Squares of spin sums for a Heisenberg magnet on a graph of seven sites and twelve bonds

Site i has spin sᵢ and spin vector Sᵢ (ħ = 1). Enclose the lowest eigenvalue E₀ of
  (a) H = 3S₁·S₂ + 3S₁·S₃ + S₂·S₃ + 3S₂·S₄ + 3S₂·S₅ + 3S₂·S₆ + 3S₂·S₇ + 3S₃·S₄ + 3S₃·S₅ + S₃·S₆ + S₃·S₇ + 3S₆·S₇, with all spins 1
  (b) H = S₁·S₂ + S₁·S₃ + S₂·S₃ + S₂·S₄ + S₂·S₅ + S₂·S₆ + S₂·S₇ + S₃·S₄ + S₃·S₅ + S₃·S₆ + S₃·S₇ + S₆·S₇, with all spins 1

Percentages come from the printed numbers, and those for product states are rounded up.

(a) Each Sᵢ² is a number, so any diagonal may be added to the matrix of couplings. The diagonal (6, 12, 9, 6, 7, 3, 3) makes it positive semidefinite:
  2H + 6S₁² + 12S₂² + 9S₃² + 6S₄² + 7S₅² + 3S₆² + 3S₇² = (3/2)(2S₁ + S₂ + S₃)² + (3/2)(S₂ + S₃ + 2S₄)² + (1/7)(3S₂ + 3S₃ + 7S₅)² + (1/3)(3S₂ + S₃ + 3S₆ + 3S₇)² + (3/77)(11S₂ − 10S₃)² + (16/33)S₃².
So E₀ ≥ −[6·2 + 12·2 + 9·2 + 6·2 + 7·2 + 3·2 + 3·2]/2 = −46. Not every square can vanish:
  (2S₁ + S₂ + S₃)² ≥ 2. With A = S₁ and B = S₂ + S₃ it equals 2(A + B)² + 2A² − B², which is least when A + B, A and B have the spins 0, 1 and 1.
  (S₂ + S₃ + 2S₄)² ≥ 2. With A = S₂ + S₃ and B = S₄ it equals 2(A + B)² − A² + 2B², which is least when the spins are 0, 1 and 1.
  (3S₂ + 3S₃ + 7S₅)² ≥ 26. With A = S₂ + S₃ and B = S₅ it equals 21(A + B)² − 12A² + 28B², which is least when the spins are 1, 2 and 1.
  (3S₂ + S₃ + 3S₆ + 3S₇)² ≥ 2. With A = S₂ + S₆ + S₇ and B = S₃ it equals 3(A + B)² + 6A² − 2B², which is least when the spins are 1, 0 and 1.
  (11S₂ − 10S₃)² ≥ 222. With A = S₂ and B = S₃ it equals −110(A + B)² + 231A² + 210B², which is least when the spins are 2, 1 and 1.
  S₃² ≥ 2, as its spin is at least 1.
This adds [(3/2)·2 + (3/2)·2 + (1/7)·26 + (1/3)·2 + (3/77)·222 + (16/33)·2]/2, and E₀ ≥ −36.

For an upper bound, take coherent spins in a plane, with sites 1 to 7 at 0°, 180°, 180°, 0°, 0°, 60°, 300°. Each bond gives its coupling times sᵢsⱼ times a cosine. Leaving out any zeros, ⟨H⟩ = 3·(−1) + 3·(−1) + 1 + 3·(−1) + 3·(−1) + 3·(−1/2) + 3·(−1/2) + 3·(−1) + 3·(−1) − 1/2 − 1/2 + 3·(−1/2) = −45/2 = −22.5. For classical vectors of lengths sᵢ the same identity gives H ≥ −23, so no product state is more than 2.3% deeper.

To do better, take the state with
  S₁ + S₄ + S₅ (spin 3) and S₂ + S₃ (spin 2) coupled to spin 1 up, with scalar product −8 and ⟨S₁ᶻ⟩ = ⟨S₄ᶻ⟩ = ⟨S₅ᶻ⟩ = 2/3, ⟨S₂ᶻ⟩ = ⟨S₃ᶻ⟩ = −1/2
  the singlet S₆·S₇ = −2
In a group of sites at its largest spin p, Sᵢ acts as sᵢ/p times the group's spin, and an inner bond gives sᵢsⱼ. The moments follow from a rule: if spins p and q are coupled to total spin S with Sᶻ = S, the first has the mean z component [S(S+1) + p(p+1) − q(q+1)]/(2S + 2). A bond between separate factors of the state gives ⟨Sᵢᶻ⟩⟨Sⱼᶻ⟩. This gives ⟨H⟩ = 3·(−4/3) + 3·(−4/3) + 1 + 3·(−4/3) + 3·(−4/3) + 3·(−4/3) + 3·(−4/3) + 3·(−2) = −29.

Hence −36 ≤ E₀ ≤ −29, a gap of 24% of the trial energy's depth below the spectrum's mean (at 0). Numerically (uncertified) E₀ ≈ −29.7400, so the lower bound has 89% of the slack.

(b) The diagonal (2, 4, 4, 2, 2, 1, 1) makes the couplings positive semidefinite:
  2H + 2S₁² + 4S₂² + 4S₃² + 2S₄² + 2S₅² + S₆² + S₇² = (1/2)(2S₁ + S₂ + S₃)² + (1/2)(S₂ + S₃ + 2S₄)² + (1/2)(S₂ + S₃ + 2S₅)² + (S₂ + S₃ + S₆ + S₇)² + (3/2)(S₂ − S₃)².
So E₀ ≥ −[2·2 + 4·2 + 4·2 + 2·2 + 2·2 + 2 + 2]/2 = −16. Also
  (2S₁ + S₂ + S₃)² ≥ 2. With A = S₁ and B = S₂ + S₃ it equals 2(A + B)² + 2A² − B², which is least when the spins are 0, 1 and 1.
  (S₂ + S₃ + 2S₄)² ≥ 2. With A = S₂ + S₃ and B = S₄ it equals 2(A + B)² − A² + 2B², which is least when the spins are 0, 1 and 1.
  (S₂ + S₃ + 2S₅)² ≥ 2. With A = S₂ + S₃ and B = S₅ it equals 2(A + B)² − A² + 2B², which is least when the spins are 0, 1 and 1.
  (S₂ − S₃)² ≥ 2. With A = S₂ and B = S₃ it equals −(A + B)² + 2A² + 2B², which is least when the spins are 2, 1 and 1.
This adds [(1/2)·2 + (1/2)·2 + (1/2)·2 + (3/2)·2]/2, and E₀ ≥ −13.

For an upper bound, take coherent spins in a plane, with sites 1 to 7 at 0°, 180°, 180°, 0°, 0°, 0°, 0°. Then ⟨H⟩ = −1 − 1 + 1 − 1 − 1 − 1 − 1 − 1 − 1 − 1 − 1 + 1 = −8. For classical vectors the same identity gives H ≥ −8, so this is a classical ground state.

To do better, take the state with
  S₁ + S₄ + S₅ + S₆ + S₇ (spin 5) and S₂ + S₃ (spin 2) coupled to spin 3 up, with scalar product −12 and ⟨S₁ᶻ⟩ = ⟨S₄ᶻ⟩ = ⟨S₅ᶻ⟩ = ⟨S₆ᶻ⟩ = ⟨S₇ᶻ⟩ = 9/10, ⟨S₂ᶻ⟩ = ⟨S₃ᶻ⟩ = −3/4
This gives ⟨H⟩ = −6/5 − 6/5 + 1 − 6/5 − 6/5 − 6/5 − 6/5 − 6/5 − 6/5 − 6/5 − 6/5 + 1 = −10.

Hence −13 ≤ E₀ ≤ −10, a gap of 30% of the trial energy's depth below the spectrum's mean (at 0). Numerically E₀ ≈ −10.0000, so the lower bound has all of the slack.